Four electrons in a triple well, in one dimension

Four electrons (ħ = m = 1) move in the continuum on the whole line, in the potential v(x) = −4 exp(−(x + 2.75)²) − 4 exp(−(x + 0.25)²) − 4.5 exp(−(x − 2.75)²). They have the softened Coulomb repulsion w(r) = 0.5/√(r² + 0.25). E is the lowest singlet, and E′ the lowest triplet.

Bounds, including those on v, orbital energies and Onsager's cost, are rounded outwards (lower ones down, upper ones up). Gaps and the percentage recovered come from the printed numbers.

Cutting the line at ±9 with Neumann conditions can only lower E, and v ≥ −0.001 outside. With one, two, three or four electrons out there, their repulsion dropped and the rest bounded as below, the energy is at least −8.452 − 0.001 = −8.453, −6.005 − 2 × 0.001 = −6.007, −3.199 − 3 × 0.001 = −3.202 or −4 × 0.001 = −0.004. So a lower bound for |x| < 9 holds on the whole line, up to −8.453.

Inside the cuts, orbitals 1 to 5 have energies of at least −3.199, −2.930, −2.737, −1.263, −0.998. Dropping w gives E ≥ −2 × 3.199 − 2 × 2.930 = −12.258.

Onsager: w is positive definite, so the four electrons with countercharges 1, 0.8 and 1.5 at −2.75, −0.25 and 2.75 have energy ≥ 0, self-terms included. In place of their repulsion, v gains w(|x + 2.75|) + 0.8w(|x + 0.25|) + 1.5w(|x − 2.75|), at a cost of ½(4 + 1² + 0.8² + 1.5²)w(0) + 0.8w(2.5) + 1.2w(3) + 1.5w(5.5) ≤ 4.435. The new levels inside the cuts give E ≥ −2 × 1.864 − 2 × 1.781 − 4.435 = −11.725, recovering 34% of w's effect (about 1.59).

A preliminary trial state gives E ≤ −10.67. Bazley's inequality w ≥ P[P(w + c)⁻¹P]⁻¹P − c holds for any projection P and shift c > 0. If P keeps the orbital products with energy under the cutoff −10.67 + 6c, all others stay at or above −10.67, and a finite matrix gives the bound. Projected singly, the pairs in the orbitals (1,1,2,2), even or odd under exchange, would trade means for harmonic means:
pair | number | ⟨w⟩ | 1/⟨1/(w + 0.1)⟩ − 0.1
(1,1) even | 1 | 0.713 | 0.637
(1,2) odd | 3 | 0.137 − 0.004 ≈ 0.133 | 0.124
(1,2) even | 1 | 0.137 + 0.004 ≈ 0.141 | 0.126
(2,2) even | 1 | 0.465 | 0.343
First order is about −12.258 + 0.713 + 3 × 0.133 + 0.141 + 0.465 ≈ −10.540. The cutoff −10.07 keeps 13 singlets and gives −10.744. The best trial state's main configurations in the first eight orbitals have these uncertified weights.
orbitals | energy | in that matrix's lowest state | in the best trial state
(1,1,2,2) | −2 × 3.199 − 2 × 2.930 = −12.258 | 0.8400 | 0.8202
(1,1,3,3) | −2 × 3.199 − 2 × 2.737 = −11.872 | 0.1321 | 0.1525
(1,1,2,3) | −2 × 3.199 − 2.930 − 2.737 = −12.065 | 0.0257 | 0.0218
(1,1,2,5) | −2 × 3.199 − 2.930 − 0.998 = −10.326 | 0.0006 | 0.0006
(1,1,3,4) | −2 × 3.199 − 2.737 − 1.263 = −10.398 | 0.0004 | 0.0005
(1,2,3,3) | −3.199 − 2.930 − 2 × 2.737 = −11.603 | 0.0007 | 0.0005
(1,1,2,4) | −2 × 3.199 − 2.930 − 1.263 = −10.591 | 0.0003 | 0.0004
all others | – | 0.0002 | 0.0035

Rayleigh–Ritz with walls at ±9 gives upper bounds, and gaps are relative to w's effect, 1.59.
c | cutoff | Neumann states | lower | upper | gap | time
0.1 | −10.07 | 13 | −10.744 | −10.661 | 5.2% | 40 ms
0.3 | −8.87 | 39 | −10.718 | −10.666 | 3.3% | 60 ms
0.7 | −6.47 | 238 | −10.686 | −10.672 | 0.88% | 0.14 s
1 | −4.67 | 664 | −10.6802 | −10.6730 | 0.45% | 0.38 s
At the fixed cutoff −6.47, c = 0.035 gives −10.705, c = 0.35 gives −10.692, c = 0.7 gives −10.686 and c = 0.77 gives only the omitted states' −6.47 − 6 × 0.77 = −11.09. Altogether −10.6802 ≤ E ≤ −10.6730.

The same method encloses the other states.
state | bound without w (inside the cuts) | main orbitals and weight | lower | upper | minus E
lowest triplet | −12.065 | (1,1,2,3), over 99% | −10.6069 | −10.6001 | [0.0661, 0.0801]
lowest quintet | −10.129 | (1,2,3,4), 97% | −8.8686 | −8.8672 | [1.8044, 1.8130]
The ratio of the quintet's excitation energy to the triplet's lies in [22.5, 27.5].

Other repulsions give:
w | E | E′ − E
0.05/√(r² + 0.25) | [−12.08684, −12.08663] | [0.17108, 0.17146]
0.125/√(r² + 0.25) | [−11.8402, −11.8391] | [0.14361, 0.14554]
0.25/√(r² + 0.25) | [−11.4431, −11.4399] | [0.1091, 0.1150]
0.75/√(r² + 0.25) | [−9.949, −9.929] | [0.032, 0.072]